Stark shift of 5-aminooxazole at 80 kV/cm

Treat 5-aminooxazole (SMILES Nc1cnco1) as a rigid rotor with principal axes a, b and c, ignoring nuclear spin and any torsion or inversion (whose tunnelling can average away a component of a real dipole). Its calculated dipole (B3LYP/def2-SVPD) is 2.87 D along the a axis, 0.52 D along the b axis and 1.03 D along the c axis. With no angular momentum about the field, a state is a function of the field's direction n = (x, y, z) in the frame (a, b, c). In GHz, with its rounded rotational constants, a coupling of 0.5034 per D·kV/cm and L = −i n×∇ on the unit sphere,

H = 9.56 L_x² + 3.74 L_y² + 2.69 L_z² − 116x − 21y − 41z.

Bound its lowest eigenvalue E, and how well 80 kV/cm orients the dipole. All claims are about this model, not about experiment.

Bounds, including derived ones and any figure marked "at least", are rounded outwards (lower ones down, upper ones up), and the field term's minimum is rounded down. Gaps and percentages come from the printed bounds.

The field term alone gives E ≥ −124.812. To use the kinetic energy, take Barta's bound E ≥ min Hψ/ψ with ψ = exp(k·n). The linear part of this local energy is (6.43k_x − 116)x + (12.25k_y − 21)y + (13.3k_z − 41)z, and the rest is −9.56(n×k)_x² − 3.74(n×k)_y² − 2.69(n×k)_z². Cancelling the linear part, with k ≈ (18, 1.71, 3.08), proves E ≥ −1285, worse than before. The better choice k = (3.56, 0.53, 1.033) has

Hψ/ψ ≈ −93.109x − 14.508y − 27.261z − 4.747x² + 10.151xy + 27.508xz − 44.293y² + 10.468yz − 50.085z².

Add 55.26(x² + y² + z² − 1), which is zero, and complete the squares:

50.51(x + 0.1005y + 0.2723z − 0.9216)² + 10.46(y + 0.3684z − 0.2464)² + 0.01143(z − 0.5008)² − 98.803.

Done in exact fractions, this gives E ≥ −98.81.

From above, k = (4, 0.6, 1.14) has |⟨n⟩| = coth 2|k| − 1/(2|k|) = 0.8810186, with |k| = 4.202333, and energy (0.8810186/4.202333)(3.215·4² + 6.125·0.6² + 6.65·1.14² − 116·4 − 21·0.6 − 41·1.14). Hence E ≤ −96.659.

For a convergent ladder, keep the spherical harmonics up to J, and within the rest replace the field term by its minimum, about −124.812. That lowers H and leaves only shell J + 1 coupled; higher shells lie above 2.69(J + 2)(J + 3) − 124.812. At J = 0 the coupled levels solve E = −116²/[3(−118.4 − E)] − 21²/[3(−112.6 − E)] − 41²/[3(−111.5 − E)], and the bound is the least of all these.

J | lower | Ritz (upper) | gap/|E| | time
0 | −152 | 0 | 157% | 6 ms
1 | −141 | −68 | 75% | 7 ms
2 | −125 | −88 | 38% | 6 ms
3 | −106 | −94 | 12% | 6 ms
4 | −97.33 | −96.44 | 0.92% | 7 ms
5 | −96.745 | −96.685 | 0.062% | 8 ms
6 | −96.7141 | −96.7110 | 0.0032% | 10 ms
7 | −96.71282 | −96.71269 | 0.00013% | 10 ms
8 | −96.712771 | −96.712766 | 5.2×10⁻⁶% | 20 ms

So the exponentials miss E by 2.2% from below and 0.056% from above, and the ladder passes them at J = 4 and J = 5. Second-order perturbation theory, −(116²/6.43 + 21²/12.25 + 41²/13.3)/3 = −752, is too low by at least 650. Harmonic libration about the field, with quanta 28.47 and 31.95, gives half their sum less 124.812, or −94.6, too high by at least 2.1. Taken alone, the dipole along a gives [−90.363, −90.362], the dipole along b gives [−8.3544, −8.3543] and the dipole along c gives [−21.331, −21.330]; their sum is too low by at least 23.

E is concave in the field, and its slope against the relative field is −√(116² + 21² + 41²)⟨cos⟩, for the angle between dipole and field. At 79.2 and 80.8 kV/cm it is at least −95.61591 and −97.81039, against at most −96.71276 midway. So (−95.61591 + 96.71276)/0.01 ≤ √(116² + 21² + 41²)⟨cos⟩ ≤ (−96.71276 + 97.81039)/0.01, and for 5-aminooxazole ⟨cos⟩ lies in [0.87880, 0.87943]. The last Ritz state has ⟨n⟩ = (0.838, 0.128, 0.239), uncertified, for a dipole along (0.929, 0.168, 0.328). The next eigenvalue of this H, 6.43 above E without a field, lies in [−64.32332, −64.32320] by the last row's matrices, which is 32.3894 to 32.3896 above it.

Gaps and ratios use the printed bounds unless stated. Intermediate decimals and uncertified values are each rounded from full precision. The comparisons with E use the table's best bounds, which are tighter than the worked exponentials'.